Weighted clusters for the spin-1/2 XXZ model on the J₁–J₂ kagome lattice, J = (1, 0.6), Δ = 1.5

Spins 1/2 sit on the infinite J₁–J₂ kagome lattice. Its 2D cell has three sites (A1 to A3), and A2(1,−1) is A2 shifted by (1,−1) cells. Each cell's twelve bonds form two symmetry classes:
class 1, J₁ = 1: A1–A2, A1–A2(1,−1), A1–A3, A1–A3(0,−1), A2–A3, A2–A3(−1,0) (first neighbours, making a connected net)
class 2, J₂ = 0.6: A1–A2(1,0), A1–A2(0,−1), A1–A3(−1,0), A1–A3(1,−1), A2–A3(0,−1), A2–A3(−1,1) (second neighbours, making separate nets)
H = Σ J (SˣᵢSˣⱼ + SʸᵢSʸⱼ + Δ SᶻᵢSᶻⱼ) counts each bond once, with Δ = 1.5 and ħ = 1. Bound the ground-state energy per site, e.

Bounds are rounded outwards (lower ones down, upper ones up). Gaps and percentages come from the printed numbers.

Let t₁, t₂ be the means of ⟨SˣSˣ + SʸSʸ⟩ over each class and z₁, z₂ those of ⟨SᶻSᶻ⟩ over each class. Then e = 2t₁ + 1.2 t₂ + 3z₁ + 1.8 z₂. One bond splits by its total Sᶻ, with levels −0.875, 0.125, 0.375 in class 1; −0.525, 0.075, 0.225 in class 2. Term by term, e ≥ −2 × 0.875 − 2 × 0.525 = −2.8000.

Any state bounds e from above. These repeat a unit along the given cell vectors, perhaps with commuting or disjoint gates on top, so that interval arithmetic can evaluate them on the infinite lattice.
optimized unit | repeated by | e ≤
three unentangled spins | (1,0) (0,1) | −0.5066
three spins with 12 commuting gates exp(−iθSᶻSᶻ), one a bond, in local axes | (1,0) (0,1) | −0.6135
one 15-site cluster | (2,−3) (1,1) | −0.5974
two 12-site clusters joined by four 4-site gates | (2,0) (2,−4) | −0.6234

For Anderson's cluster bound, spread one cell's total couplings, 6 for t₁, 3.6 for t₂, 9 for z₁ and 5.4 for z₂, over the matching terms in a cluster, to make an operator W. Averaged over its symmetry copies, ⟨W⟩ = 3e in the ground state, so e ≥ λ/3 for its lowest eigenvalue λ. The weights can be tuned, and other terms added with weights that cancel over equivalent places, since neither changes that average. These are six of 50 clusters tried with tuned weights, each the best trade-off of bound and simplicity in its size range, except V, picked as a weaker contrast:
I, a triangle with two of its 13 neighbours: A1, A3, A2(1,0), A2(0,1), A1(−1,1)
II, a triangle with four of its 13 neighbours: A1, A3, A2(1,0), A2, A1(0,1), A1(1,0), A2(1,−1)
III, A1 with its eight neighbours: A1, A2, A3, A3(0,−1), A2(1,−1), A2(1,0), A2(0,−1), A3(−1,0), A3(1,−1)
IV, A1 with its eight neighbours and two further sites: A1, A2, A3, A3(0,−1), A2(1,−1), A1(1,0), A1(−1,0), A2(1,0), A2(0,−1), A3(−1,0), A3(1,−1)
V, a class-2 triangle with nine of its 15 neighbours: A1, A2(1,0), A3(1,−1), A3, A1(1,0), A2(1,−1), A2, A1(0,1), A3(1,0), A3(0,−1), A1(1,−1), A2(2,−1)
VI, a triangle with eleven of its 13 neighbours: A1, A3, A2(1,0), A3(1,−1), A1(1,0), A2(1,−1), A2, A1(0,1), A3(1,0), A3(0,−1), A2(0,1), A1(−1,1), A3(−1,0), A3(0,1)

The table has certified lower bounds on e, with the number of free weights in brackets. The gap is from a row's best bound to the best trial state's energy, relative to that energy's magnitude, 0.6234.
cluster | sites | bonds by class | equal weights | tuned weights | added pair terms | added four-site terms | gap | seconds
I | 5 | 2+4 | −1.3461 | −0.9334 (4) | none free | none free | 50% | 0.1
II | 7 | 8+5 | −0.9582 | −0.7843 (12) | −0.7819 (14) | −0.7723 (51) | 24% | 0.4
III | 9 | 10+8 | −0.9563 | −0.7293 (8) | −0.7292 (10) | −0.7215 (36) | 16% | 2
IV | 11 | 14+12 | −0.8197 | −0.7291 (12) | −0.7220 (18) | not run | 16% | 3
V | 12 | 18+12 | −0.7793 | −0.7553 (4) | none free | −0.7471 (15) | 20% | 3
VI | 14 | 20+14 | −0.8167 | −0.7156 (34) | −0.7051 (78) | not run | 13% | 65
On VI, tuned weights close 52% of the gap from −0.8167 and added pair terms 5.4%. The 9 sites of III beat the 12 of V by 0.0256.

Number the sites of III from 1 to 9. Each row's terms share its weight evenly.
for | terms | equal weight | mean in a ground state of that W | tuned weight
t₁ | 1–2, 1–3, 1–4, 1–5 | 2.4 | −0.082 | 4.29
t₁ | 2–3, 4–5 | 1.2 | −0.200 | 0.67
t₁ | 2–8, 3–6, 4–7, 5–9 | 2.4 | −0.226 | 1.04
t₂ | 1–6, 1–7, 1–8, 1–9 | 1.8 | −0.096 | 2.88
t₂ | 2–4, 3–5 | 0.9 | −0.128 | 0.46
t₂ | 6–9, 7–8 | 0.9 | −0.221 | 0.26
z₁ | 1–2, 1–3, 1–4, 1–5 | 3.6 | −0.032 | 6.36
z₁ | 2–3, 4–5 | 1.8 | −0.147 | 0.98
z₁ | 2–8, 3–6, 4–7, 5–9 | 3.6 | −0.156 | 1.66
z₂ | 1–6, 1–7, 1–8, 1–9 | 2.7 | −0.034 | 4.17
z₂ | 2–4, 3–5 | 1.35 | −0.118 | 0.67
z₂ | 6–9, 7–8 | 1.35 | −0.154 | 0.56
Equal weights let z₁ be −0.156 on 2–8 but −0.032 on the equivalent 1–2. Tuning gives these two terms the weights 0.42 and 1.6, and both means become −0.073 in a mixture of the tuned W's lowest states. For total Sᶻ = 1/2, 3/2, 5/2, 7/2, 9/2, W's lowest levels are −2.1872, −2.1882, −2.1876, −2.0200, 3.6000. With these rounded weights, interval Cholesky factorization proves W ≥ −2.1883, so e ≥ −0.7295. The table's −0.7293 comes from a separate certificate, with the weights tuned to seven decimals.

The best lower bound is the table's entry for VI with added pair terms, whose certificate isn't printed. So −0.7051 ≤ e ≤ −0.6234, which is 0.1168 to 0.1985 below the unentangled state's −0.5066. Diagonalizing 12 sites with periods (2,0) (0,2) gives an uncertified −0.7134, which the lower bound rules out for the infinite lattice.
uncertified mean | optimum of cluster VI | best trial state | difference × coefficient in e
t₁ | −0.1197 | −0.1101 | 0.0192
t₂ | −0.1079 | −0.0645 | 0.0521
z₁ | −0.0716 | −0.0730 | −0.0042
z₂ | −0.0673 | −0.0593 | 0.0144
The last column adds up to 0.0815, which differs from cluster VI's gap of 0.0817 owing to rounding.

Retuning cluster IV, without added terms, at other values of Δ gives these bounds, beside its uncertified means:
Δ | e ≥ | t₁ | t₂ | z₁ | z₂
0 | −0.4546 | −0.14 | −0.14 | −0.04 | −0.03
0.5 | −0.5253 | −0.14 | −0.13 | −0.06 | −0.05
1 | −0.6194 | −0.13 | −0.12 | −0.07 | −0.06
2 | −0.8458 | −0.12 | −0.11 | −0.08 | −0.07
2.5 | −0.9666 | −0.12 | −0.10 | −0.08 | −0.07
3.5 | −1.2160 | −0.11 | −0.09 | −0.08 | −0.08
Used as a trial state at another Δ, the original ground state has energy e + (2z₁ + 1.2 z₂)(Δ − 1.5), which can't be below that row's bound. Since e ≤ −0.6234, Δ = 3.5 gives 2z₁ + 1.2 z₂ ≥ (−1.2160 + 0.6234)/2 ≥ −0.297 and Δ = 0 gives 2z₁ + 1.2 z₂ ≤ (−0.4546 + 0.6234)/(−1.5) ≤ −0.112.